Fermions at fillings 3/8, 3/7 and 2/3 of the lowest Landau level, with V₁ = 1, V₃ = 0.3 and V₇ = 0.3

Spin-polarized fermions on the infinite plane are confined to the lowest Landau level, with ν particles per flux quantum. A pair with relative angular momentum m costs Vₘ, with V₁ = 1, V₃ = 0.3 and V₇ = 0.3, and all others zero. We bound e, the least energy per particle, in this projected model.

Bounds are rounded outwards: lower ones down, and upper ones (the trial states' energies) up. Gaps and percentages come from the printed numbers.

The guiding centres Rⱼ have a structure factor s = ⟨|Σⱼ exp(ik·Rⱼ)|²⟩/N ≥ 0, averaged over angles and without the mean density's peak. Write x = k² and [f] = ∫s f exp(−x/2) dx. A particle has on average aₘ = 2ν − 2(−1)ᵐ + [Lₘ] ≥ 0 partners of relative angular momentum m, with Laguerre's Lₘ(x). The statistics make aₘ = 0 for even m. Pairs of holes can't be negative in number either, so aₘ ≥ 8 − 4/ν for odd m. With U = L₁ + 0.3L₃ + 0.3L₇ = 8/5 − 4x + (18/5)x² − (9/5)x³ + (7/16)x⁴ − (21/400)x⁵ + (7/2400)x⁶ − (1/16800)x⁷, e = ½ΣVₘaₘ = 1.6ν + 1.6 + [U]/2. Since s ≥ 0, any W ≤ U has [W] ≤ [U]. A certificate is a W whose moment the constraints bound from below. Interval arithmetic proves each inequality for all x > 0.

Those are the pair constraints. For three-fermion operators O, ⟨O†O + OO†⟩ ≥ 0 gives matrix conditions on the same unknowns. T2 is for a pair with odd m and a hole with angular momentum j about it, up to some m + j. Its diagonal is aₘ/4 + [ψ] ≥ 1, where ψ = 2(i!/(i + l)!) xˡ Lᵢ⁽ˡ⁾(x)² exp(−x/2), i = min(m, j) and l = |m − j|. T1 is for three particles, up to some total angular momentum, and starts with 3a₁ + a₃ ≥ 16 − 16/(3ν).

ν = 3/8. Take W = U.

So [W] = −58/15 + 0.1a₁ + 0.3a₇ + 0.3(3a₁ + a₃ − 16/9), and e ≥ 2.2 − 29/15 = 4/15.

ν = 3/7. Use the same certificate.

So [W] = −368/105 + 0.1a₁ + 0.3a₇ + 0.3(3a₁ + a₃ − 32/9), and e ≥ 16/7 − 184/105 = 8/15.

ν = 2/3. Use T2 for m = 1 and j = 2, with ψ = x(2 − x)² exp(−x/2). The optimum with pair constraints alone violates it, with a₁/4 + [ψ] = 0.976.
W = −1.1L₀ + 0.565L₁ − 0.57L₂ − 0.1L₄ + 0.01L₆ + 0.31L₇ + 0.54ψ = −0.885 − 1.255x + 5.49x²/2 − 10.65x³/6 + 10.9x⁴/24 − 6.57x⁵/120 + 2.18x⁶/720 − 0.31x⁷/5040 + 0.54ψ ≤ U

x | 0.5 | 1 | 2.1 | 3.6 | 7 | 9.6 | 15
U | 0.301 | −0.212 | −0.990 | −2.504 | −5.208 | −26.61 | 10.31
W | −0.548 | −0.440 | −1.004 | −2.533 | −5.305 | −26.80 | 3.527

So [W] = −2.07 + 0.43(a₁ − 2) + 0.31(a₇ − 2) + 0.54(a₁/4 + [ψ] − 1), and e ≥ 8/3 − 1.035 = 979/600.

Upper bounds come from Hartree–Fock states. Uniform occupation gives 2νΣVₘ, and each density wave adds its direct energy less its exchange. Laughlin's 1/p state has aₘ = 0 for m < p, so its energy is at most the largest that the constraints then allow. Six crystals that converged poorly are left out.

State | ν = 3/8 | ν = 3/7 | ν = 2/3
uniform occupation | 1.200 | 1.372 | 2.134
stripes | 0.785 (period 3.7) | 0.976 (period 3.6) | 1.922 (period 3.7)
triangular Wigner crystal | 0.701 | 0.894 | 1.889 (of holes)
triangular crystal of 2-particle bubbles | 0.934 | 1.100 | 2.008 (of holes)
domains of Laughlin's 1/3 and 2/3 | 1.264 | 1.506 | 2.111

Optimized lower bounds follow, first from the pair constraints up to a given m, and last with one group of them left out.

Constraints | ν = 3/8 | ν = 3/7 | ν = 2/3 | Time
m ≤ 7 | 0.158 | 0.367 | 1.599 | 0.04 s
m ≤ 11 | 0.200 | 0.408 | 1.622 | 0.04 s
m ≤ 15 | 0.215 | 0.414 | 1.638 | 0.07 s
m ≤ 19 | 0.217 | 0.415 | 1.639 | 0.1 s
pairs and T1 to 15 | 0.266 | 0.558 | 1.639 | 0.2 s
pairs and T2 to 4 | 0.217 | 0.416 | 1.645 | 0.1 s
pairs and T2 to 10 | 0.366 | 0.596 | 1.712 | 0.3 s
pairs and T1 to 15 and T2 to 16 | 0.427 | 0.664 | 1.733 | 1.2 s
m ≤ 19 without aₘ ≥ 0 | −0.003 | 0.272 | 1.639 | –
m ≤ 19 without hole pairs | – | – | 1.492 | –

With gaps relative to the best trial energy:
At ν = 3/8, 0.427 ≤ e ≤ 0.701 (39%); T1 and T2 close 43% of the gap that pairs leave.
At ν = 3/7, 0.664 ≤ e ≤ 0.894 (26%); T1 and T2 close 52% of the gap that pairs leave.
At ν = 2/3, 1.733 ≤ e ≤ 1.889 (8.3%); T1 and T2 close 38% of the gap that pairs leave.

The first amplitudes at the relaxations' optima are uncertified, and 0 means under 0.0005.

m | 1 | 3 | 5 | 7
ν = 3/8: aₘ with pair constraints | 0 | 1.45 | 4.60 | 0
with T1 and T2 | 0 | 2.77 | 1.83 | 0.09
in the best trial state | 0.46 | 1.80 | 2.13 | 1.34
ν = 3/7: aₘ with pair constraints | 0.15 | 2.26 | 4.32 | 0
with T1 and T2 | 0.30 | 2.98 | 1.96 | 0.45
in the best trial state | 0.74 | 2.22 | 2.08 | 1.27
ν = 2/3: aₘ with pair constraints | 2.00 | 2.26 | 4.46 | 2.00
with T1 and T2 | 2.00 | 2.89 | 3.20 | 2.00
in the best trial state | 2.14 | 2.70 | 3.04 | 2.75